Replacing the repulsion by a one-electron potential: a lower bound on the ground-state energy of As²¹⁺

In As²¹⁺, N = 12 electrons move around a fixed nucleus of charge Z = 33. In atomic units their nonrelativistic Hamiltonian is H = Σ h_i + Σ 1/r_ij, with h = −½∇² − Z/r and the second sum over the 66 pairs. We bound the ground-state energy E in the continuum, by a method that needs only a one-electron problem, however many electrons there are. The final bounds have been verified with all rounding errors included, and the other numbers are only computed. Proved bounds are rounded outwards, and the windows and percentages based on them come from the printed numbers. Some other working uses unrounded values, so its last digits may not match, and a number printed as zero may only be small.

The Hartree–Fock state 1s² 2s² 2p⁶ 3s² ¹S gives E ≤ −1971.8. Let ρ be its spherically averaged density. Its repulsion, 305.2, is the classical energy of ρ, 360.5, less an exchange energy of 55.2, in which we include the electrons' interaction with themselves. Here it is by shells, with each pair's exchange divided equally.
shell | electrons | mean radius | mean of ρ | mean of ρ^(1/3) | exchange per electron
n = 1 | 2 | 0.0463 | 3198 | 13.0 | 11.1
n = 2 | 8 | 0.182 | 237 | 4.96 | 3.84
n = 3 | 2 | 0.507 | 69.3 | 1.64 | 1.15

Onsager's lemma
Smear each electron into a Gaussian charge, proportional to exp(−|x − r_i|²/a²), whose width a may depend on its distance from the nucleus. Two such charges, of widths a and a′, repel by erf(r/√(a² + a′²))/r, which is less than 1/r, and each has a self-energy of 1/(√(2π) a). Now take any fixed screening charge σ. The smeared electrons minus σ have a nonnegative Coulomb energy, and expanding that gives Σ 1/r_ij ≥ Σ U(r_i) − C. Here C is the Coulomb energy of σ, and U is a smeared electron's energy in the field of σ, less its self-energy. If σ is a sum of Gaussians on the nucleus, with charges q_k and widths b_k, then
U(r) = Σ q_k erf(r/√(a² + b_k²))/r − 1/(√(2π) a), and C = Σ_jk q_j q_k/√(π(b_j² + b_k²)).
So E is at least the sum of the N lowest levels of h + U, counted with spin (an electron with no bound level left goes to the edge of the continuum), less C.

The distance of this bound from the Hartree–Fock energy has three parts. The smearing costs each electron the amount by which U falls short of the potential of σ, where the Hartree–Fock state saves only its exchange energy. The mismatch is the Coulomb energy of ρ − σ. The relaxation is how far the lowest levels of h + U lie below its mean in the Hartree–Fock orbitals.

One width for all
For σ, take one Gaussian for each shell, with that shell's charge and with b = (√π/2) times its mean radius. That makes b = 0.041, 0.16 and 0.45. In a uniform density ρ, smearing costs an electron πρa² + 1/(√(2π) a), which is least at a = 0.399ρ^(−1/3), where it is 1.5ρ^(1/3). The mean of ρ over all the electrons is 703, which suggests a = 0.045. The true density varies within that distance, so we try some larger widths too.
a | N/(√(2π) a) | cost of smearing | bound
0.045 | 106.4 | 138.7 | −2056.4
0.067 | 71.5 | 130.6 | −2048.3
0.099 | 48.4 | 149.3 | −2067.7
The best is a = 0.067. Its distance from the Hartree–Fock energy is 130.6 − 55.2 for the smearing, plus 1.0 for the mismatch and 0.2 for the relaxation.

A width that depends on position
The cost of smearing per electron is 24.1 for n = 1, 8.70 for n = 2 and 6.41 for n = 3. With the right width everywhere, 1.5ρ^(1/3) suggests 19.5, 7.45 and 2.46, or 103 in all. The width at one radius affects U only at that radius, so the best rule is simply to maximize U at each r.
r | σ(r) | 0.399σ^(−1/3) | best a | potential of σ | best U
0.046 | 1807 | 0.033 | 0.036 | 98.5 | 80.9
0.18 | 102 | 0.085 | 0.085 | 55.4 | 48.4
0.51 | 1.10 | 0.39 | 0.25 | 23.1 | 21.0
We compare the best a with a straight line roughly matched to it, and with a flatter and a steeper line.
width | cost of smearing | bound
a = 0.019 + 0.18r | 121.4 | −2039.1
a = 0.019 + 0.37r | 103.3 | −2021.0
a = 0.019 + 0.59r | 114.3 | −2032.0
the best at each r | 103.0 | −2020.7
We use the best width from now on. The distance from the Hartree–Fock energy is 103.0 − 55.2 for the smearing, plus 1.0 for the mismatch and 0.1 for the relaxation.

Improving the screening charge, step 1
The bound is stationary in σ when σ equals the smeared density of the electrons that fill the levels of h + U. That isn't the Hartree–Fock density, since U isn't the Hartree–Fock field, and the smearing spreads the charge. So we scan for a better σ, solving again for every try. We raise and lower each Gaussian's width and charge in turn, by three different amounts, and move two different amounts of charge each way between neighbouring Gaussians. Taking each change at its best amount, we list the two best changes and two others drawn at random. We make the best change if it gains at least 0.15% of the distance from the Hartree–Fock energy, and at least one unit in the bound's last printed digit. We also compare σ with the smeared density, though the scan doesn't use that comparison.
charge within a radius | 0.049 | 0.19 | 0.54 | 1.1
of σ | 1.34 | 6.74 | 11.18 | 11.98
of the smeared electrons | 1.10 | 6.37 | 10.93 | 11.93
Of the scan's 44 tries, these four include the best.
try | gain
change the width 0.041 to 0.049 | 0.67
lower the charge of the Gaussian of width 0.041 to 1.7 | 0.91
move a charge of 0.5 from the width 0.041 to the width 0.16 | 0.64
lower the charge of the Gaussian of width 0.16 to 7.5 | 0.47
So we lower the charge of the Gaussian of width 0.041 to 1.7. The bound is −2019.7. Its distance from the Hartree–Fock energy is 100.6 − 55.2 for the smearing, plus 2.1 for the mismatch and 0.4 for the relaxation.

Improving the screening charge, step 2
The best of the scan's 44 tries is to change the width 0.041 to 0.044. It would gain only 0.08, so we keep σ as it is.

The proof
The screening charge has q = 1.7 with b = 0.041, q = 8 with b = 0.16 and q = 2 with b = 0.45, so C ≤ 330.45. For a fixed width U falls with r, so its values on a fine grid give a step function below it. Counting the nodes of the radial equation for each l (Sturm) then proves these lower bounds on the levels, and that no other level is below the last of them.
level | electrons | Hartree–Fock orbital energy | level of h + U ≥
1s | 2 | −465.95 | −468.66
2s | 2 | −88.07 | −88.97
2p | 6 | −82.12 | −84.30
3s | 2 | −32.93 | −34.25
These sum to −1689.56 over the electrons. So −2020.1 ≤ E ≤ −1971.8. The window of 48.3 is 2.4% of the energy, and 0.87 times the exchange energy. The grid and the rounding account for 0.4 of it.

A second case, with the same method and notation
In As⁵⁺, N = 28 electrons move around a fixed nucleus of charge Z = 33. In atomic units their nonrelativistic Hamiltonian is H = Σ h_i + Σ 1/r_ij, with h = −½∇² − Z/r and the second sum over the 378 pairs. We bound the ground-state energy E in the continuum, by a method that needs only a one-electron problem, however many electrons there are.

The Hartree–Fock state 1s² 2s² 2p⁶ 3s² 3p⁶ 3d¹⁰ ¹S gives E ≤ −2228.2. Let ρ be its spherically averaged density. Its repulsion, 808.2, is the classical energy of ρ, 888.2, less an exchange energy of 80.0, in which we include the electrons' interaction with themselves. Here it is by shells, with each pair's exchange divided equally.
shell | electrons | mean radius | mean of ρ | mean of ρ^(1/3) | exchange per electron
n = 1 | 2 | 0.0464 | 3193 | 13.0 | 11.2
n = 2 | 8 | 0.186 | 243 | 5.13 | 4.00
n = 3 | 18 | 0.637 | 21.9 | 1.94 | 1.43

One width for all
For σ, take one Gaussian for each shell, with that shell's charge and with b = (√π/2) times its mean radius. That makes b = 0.041, 0.16 and 0.56. The mean of ρ over all the electrons is 311, which suggests a = 0.059. The true density varies within that distance, so we try some larger widths too.
a | N/(√(2π) a) | cost of smearing | bound
0.059 | 189.3 | 242.4 | −2393.9
0.088 | 126.9 | 222.3 | −2373.5
0.13 | 85.9 | 246.6 | −2398.9
The best is a = 0.088. Its distance from the Hartree–Fock energy is 222.3 − 80.0 for the smearing, plus 1.1 for the mismatch and 1.8 for the relaxation.

A width that depends on position
The cost of smearing per electron is 29.5 for n = 1, 9.21 for n = 2 and 4.98 for n = 3. With the right width everywhere, 1.5ρ^(1/3) suggests 19.5, 7.70 and 2.90, or 153 in all.
r | σ(r) | 0.399σ^(−1/3) | best a | potential of σ | best U
0.046 | 1821 | 0.033 | 0.036 | 130 | 112
0.19 | 102 | 0.085 | 0.085 | 83.6 | 76.6
0.64 | 4.99 | 0.23 | 0.23 | 40.8 | 38.2
We compare the best a with a straight line roughly matched to it, and with a flatter and a steeper line.
width | cost of smearing | bound
a = 0.018 + 0.17r | 188.5 | −2339.1
a = 0.018 + 0.34r | 153.4 | −2303.2
a = 0.018 + 0.55r | 176.6 | −2326.8
the best at each r | 152.8 | −2302.6
We use the best width from now on. The distance from the Hartree–Fock energy is 152.8 − 80.0 for the smearing, plus 1.1 for the mismatch and 0.4 for the relaxation.

Improving the screening charge, step 1
charge within a radius | 0.049 | 0.19 | 0.67 | 1.4
of σ | 1.34 | 7.13 | 20.56 | 27.89
of the smeared electrons | 1.11 | 6.86 | 20.79 | 27.40
Of the scan's 44 tries, these four include the best.
try | gain
change the width 0.041 to 0.049 | 0.63
lower the charge of the Gaussian of width 0.041 to 1.85 | 0.42
move a charge of 2 from the width 0.16 to the width 0.56 | −5.56
raise the charge of the Gaussian of width 0.56 to 19.5 | −2.80
So we change the width 0.041 to 0.049. The bound is −2302.0. Its distance from the Hartree–Fock energy is 150.3 − 80.0 for the smearing, plus 2.9 for the mismatch and 0.5 for the relaxation.

Improving the screening charge, step 2
The best of the scan's 44 tries is to lower the charge of the Gaussian of width 0.049 to 1.85. It would gain only 0.02, so we keep σ as it is.

The proof
The screening charge has q = 2 with b = 0.049, q = 8 with b = 0.16 and q = 18 with b = 0.56, so C ≤ 882.11. For a fixed width U falls with r, so its values on a fine grid give a step function below it. Counting the nodes of the radial equation for each l (Sturm) then proves these lower bounds on the levels, and that no other level is below the last of them.
level | electrons | Hartree–Fock orbital energy | level of h + U ≥
1s | 2 | −435.11 | −435.11
2s | 2 | −58.78 | −57.86
2p | 6 | −52.63 | −52.55
3s | 2 | −10.46 | −10.19
3p | 6 | −8.32 | −8.31
3d | 10 | −4.56 | −4.88
These sum to −1420.28 over the electrons. So −2302.4 ≤ E ≤ −2228.2. The window of 74.2 is 3.3% of the energy, and 0.93 times the exchange energy. The grid and the rounding account for 0.4 of it.

A third case, with the same method and notation
In As²⁺, N = 31 electrons move around a fixed nucleus of charge Z = 33. In atomic units their nonrelativistic Hamiltonian is H = Σ h_i + Σ 1/r_ij, with h = −½∇² − Z/r and the second sum over the 465 pairs. We bound the ground-state energy E in the continuum, by a method that needs only a one-electron problem, however many electrons there are.

The Hartree–Fock state 1s² 2s² 2p⁶ 3s² 3p⁶ 3d¹⁰ 4s² 4p ²P° gives E ≤ −2233.2. Let ρ be its spherically averaged density. Its repulsion, 856.0, is the classical energy of ρ, 936.9, less an exchange energy of 80.9, in which we include the electrons' interaction with themselves. Here it is by shells, with each pair's exchange divided equally.
shell | electrons | mean radius | mean of ρ | mean of ρ^(1/3) | exchange per electron
n = 1 | 2 | 0.0464 | 3196 | 13.0 | 11.2
n = 2 | 8 | 0.186 | 243 | 5.13 | 4.00
n = 3 | 18 | 0.643 | 21.8 | 1.93 | 1.42
n = 4 | 3 | 1.98 | 3.72 | 0.461 | 0.327

One width for all
For σ, take one Gaussian for each shell, with that shell's charge and with b = (√π/2) times its mean radius. That makes b = 0.041, 0.16, 0.57 and 1.8. The mean of ρ over all the electrons is 282, which suggests a = 0.061. The true density varies within that distance, so we try some larger widths too.
a | N/(√(2π) a) | cost of smearing | bound
0.061 | 202.7 | 258.6 | −2414.1
0.091 | 135.9 | 235.7 | −2391.0
0.13 | 95.1 | 255.5 | −2412.0
The best is a = 0.091. Its distance from the Hartree–Fock energy is 235.7 − 80.9 for the smearing, plus 1.2 for the mismatch and 1.8 for the relaxation.

A width that depends on position
The cost of smearing per electron is 30.2 for n = 1, 9.33 for n = 2, 4.85 for n = 3 and 4.44 for n = 4. With the right width everywhere, 1.5ρ^(1/3) suggests 19.5, 7.70, 2.90 and 0.691, or 155 in all.
r | σ(r) | 0.399σ^(−1/3) | best a | potential of σ | best U
0.046 | 1820 | 0.033 | 0.036 | 131 | 113
0.19 | 101 | 0.086 | 0.085 | 84.9 | 78.0
0.64 | 5.03 | 0.23 | 0.23 | 42.4 | 39.8
2 | 0.0270 | 1.3 | 0.85 | 15.3 | 14.7
We compare the best a with a straight line roughly matched to it, and with a flatter and a steeper line.
width | cost of smearing | bound
a = 0.018 + 0.16r | 197.6 | −2353.1
a = 0.018 + 0.33r | 155.9 | −2310.1
a = 0.018 + 0.53r | 174.8 | −2329.5
the best at each r | 154.9 | −2309.1
We use the best width from now on. The distance from the Hartree–Fock energy is 154.9 − 80.9 for the smearing, plus 1.2 for the mismatch and 0.7 for the relaxation.

Improving the screening charge, step 1
charge within a radius | 0.049 | 0.19 | 0.68 | 2.2 | 4.5
of σ | 1.34 | 7.11 | 20.63 | 29.82 | 30.98
of the smeared electrons | 1.11 | 6.90 | 21.25 | 29.98 | 30.96
Of the scan's 60 tries, these four include the best.
try | gain
change the width 0.041 to 0.049 | 0.61
raise the charge of the Gaussian of width 0.041 to 2.15 | −0.77
move a charge of 0.5 from the width 0.041 to the width 0.16 | 0.33
raise the charge of the Gaussian of width 1.8 to 3.25 | −0.02
So we change the width 0.041 to 0.049. The bound is −2308.5. Its distance from the Hartree–Fock energy is 152.4 − 80.9 for the smearing, plus 2.9 for the mismatch and 0.8 for the relaxation.

Improving the screening charge, step 2
None of the scan's 60 tries raises the bound, so we keep σ as it is.

The proof
The screening charge has q = 2 with b = 0.049, q = 8 with b = 0.16, q = 18 with b = 0.57 and q = 3 with b = 1.8, so C ≤ 925.28. For a fixed width U falls with r, so its values on a fine grid give a step function below it. Counting the nodes of the radial equation for each l (Sturm) then proves these lower bounds on the levels, and that no other level is below the last of them.
level | electrons | Hartree–Fock orbital energy | level of h + U ≥
1s | 2 | −433.39 | −433.85
2s | 2 | −57.11 | −56.53
2p | 6 | −50.95 | −51.23
3s | 2 | −8.83 | −8.62
3p | 6 | −6.67 | −6.75
3d | 10 | −2.91 | −3.34
4s | 2 | −1.36 | −1.59
4p | 1 | −1.01 | −1.17
These sum to −1383.63 over the electrons. So −2309.0 ≤ E ≤ −2233.2. The window of 75.8 is 3.4% of the energy, and 0.94 times the exchange energy. The grid and the rounding account for 0.5 of it.

A fourth case, with the same method and notation
In the arsenic atom, N = 33 electrons move around a fixed nucleus of charge Z = 33. In atomic units their nonrelativistic Hamiltonian is H = Σ h_i + Σ 1/r_ij, with h = −½∇² − Z/r and the second sum over the 528 pairs. We bound the ground-state energy E in the continuum, by a method that needs only a one-electron problem, however many electrons there are.

The Hartree–Fock state 1s² 2s² 2p⁶ 3s² 3p⁶ 3d¹⁰ 4s² 4p³ ⁴S° gives E ≤ −2234.2. Let ρ be its spherically averaged density. Its repulsion, 880.6, is the classical energy of ρ, 962.1, less an exchange energy of 81.5, in which we include the electrons' interaction with themselves. Here it is by shells, with each pair's exchange divided equally.
shell | electrons | mean radius | mean of ρ | mean of ρ^(1/3) | exchange per electron
n = 1 | 2 | 0.0464 | 3196 | 13.0 | 11.2
n = 2 | 8 | 0.186 | 243 | 5.13 | 4.00
n = 3 | 18 | 0.645 | 21.7 | 1.93 | 1.42
n = 4 | 5 | 2.32 | 2.36 | 0.416 | 0.317

One width for all
For σ, take one Gaussian for each shell, with that shell's charge and with b = (√π/2) times its mean radius. That makes b = 0.041, 0.16, 0.57 and 2.1. The mean of ρ over all the electrons is 265, which suggests a = 0.062. The true density varies within that distance, so we try some larger widths too.
a | N/(√(2π) a) | cost of smearing | bound
0.062 | 212.3 | 269.6 | −2426.6
0.093 | 141.6 | 244.4 | −2400.7
0.14 | 94.0 | 270.2 | −2428.2
The best is a = 0.093. Its distance from the Hartree–Fock energy is 244.4 − 81.5 for the smearing, plus 1.2 for the mismatch and 2.4 for the relaxation.

A width that depends on position
The cost of smearing per electron is 30.7 for n = 1, 9.43 for n = 2, 4.78 for n = 3 and 4.33 for n = 4. With the right width everywhere, 1.5ρ^(1/3) suggests 19.5, 7.70, 2.90 and 0.624, or 156 in all.
r | σ(r) | 0.399σ^(−1/3) | best a | potential of σ | best U
0.046 | 1820 | 0.033 | 0.036 | 132 | 114
0.19 | 101 | 0.086 | 0.085 | 85.7 | 78.8
0.64 | 5.04 | 0.23 | 0.23 | 43.2 | 40.6
2.3 | 0.0292 | 1.3 | 0.97 | 14.1 | 13.6
We compare the best a with a straight line roughly matched to it, and with a flatter and a steeper line.
width | cost of smearing | bound
a = 0.018 + 0.16r | 199.5 | −2355.8
a = 0.018 + 0.33r | 157.1 | −2311.7
a = 0.018 + 0.53r | 176.1 | −2331.5
the best at each r | 156.0 | −2310.7
We use the best width from now on. The distance from the Hartree–Fock energy is 156.0 − 81.5 for the smearing, plus 1.2 for the mismatch and 0.8 for the relaxation.

Improving the screening charge, step 1
charge within a radius | 0.049 | 0.19 | 0.68 | 2.5 | 5.2
of σ | 1.34 | 7.11 | 20.63 | 30.91 | 32.97
of the smeared electrons | 1.11 | 6.90 | 21.29 | 31.47 | 32.92
Of the scan's 60 tries, these four include the best.
try | gain
change the width 0.041 to 0.049 | 0.60
move a charge of 0.5 from the width 0.041 to the width 0.16 | 0.32
lower the charge of the Gaussian of width 0.16 to 7.5 | −1.07
lower the charge of the Gaussian of width 2.1 to 4.6 | −0.06
So we change the width 0.041 to 0.049. The bound is −2310.1. Its distance from the Hartree–Fock energy is 153.5 − 81.5 for the smearing, plus 2.9 for the mismatch and 0.9 for the relaxation.

Improving the screening charge, step 2
The best of the scan's 60 tries is to change the width 2.1 to 2. It would gain only 0.02, so we keep σ as it is.

The proof
The screening charge has q = 2 with b = 0.049, q = 8 with b = 0.16, q = 18 with b = 0.57 and q = 5 with b = 2.1, so C ≤ 950.49. For a fixed width U falls with r, so its values on a fine grid give a step function below it. Counting the nodes of the radial equation for each l (Sturm) then proves these lower bounds on the levels, and that no other level is below the last of them.
level | electrons | Hartree–Fock orbital energy | level of h + U ≥
1s | 2 | −432.59 | −433.05
2s | 2 | −56.31 | −55.72
2p | 6 | −50.15 | −50.42
3s | 2 | −8.03 | −7.82
3p | 6 | −5.88 | −5.95
3d | 10 | −2.11 | −2.54
4s | 2 | −0.69 | −0.87
4p | 3 | −0.37 | −0.48
These sum to −1359.98 over the electrons. So −2310.5 ≤ E ≤ −2234.2. The window of 76.3 is 3.4% of the energy, and 0.94 times the exchange energy. The grid and the rounding account for 0.4 of it.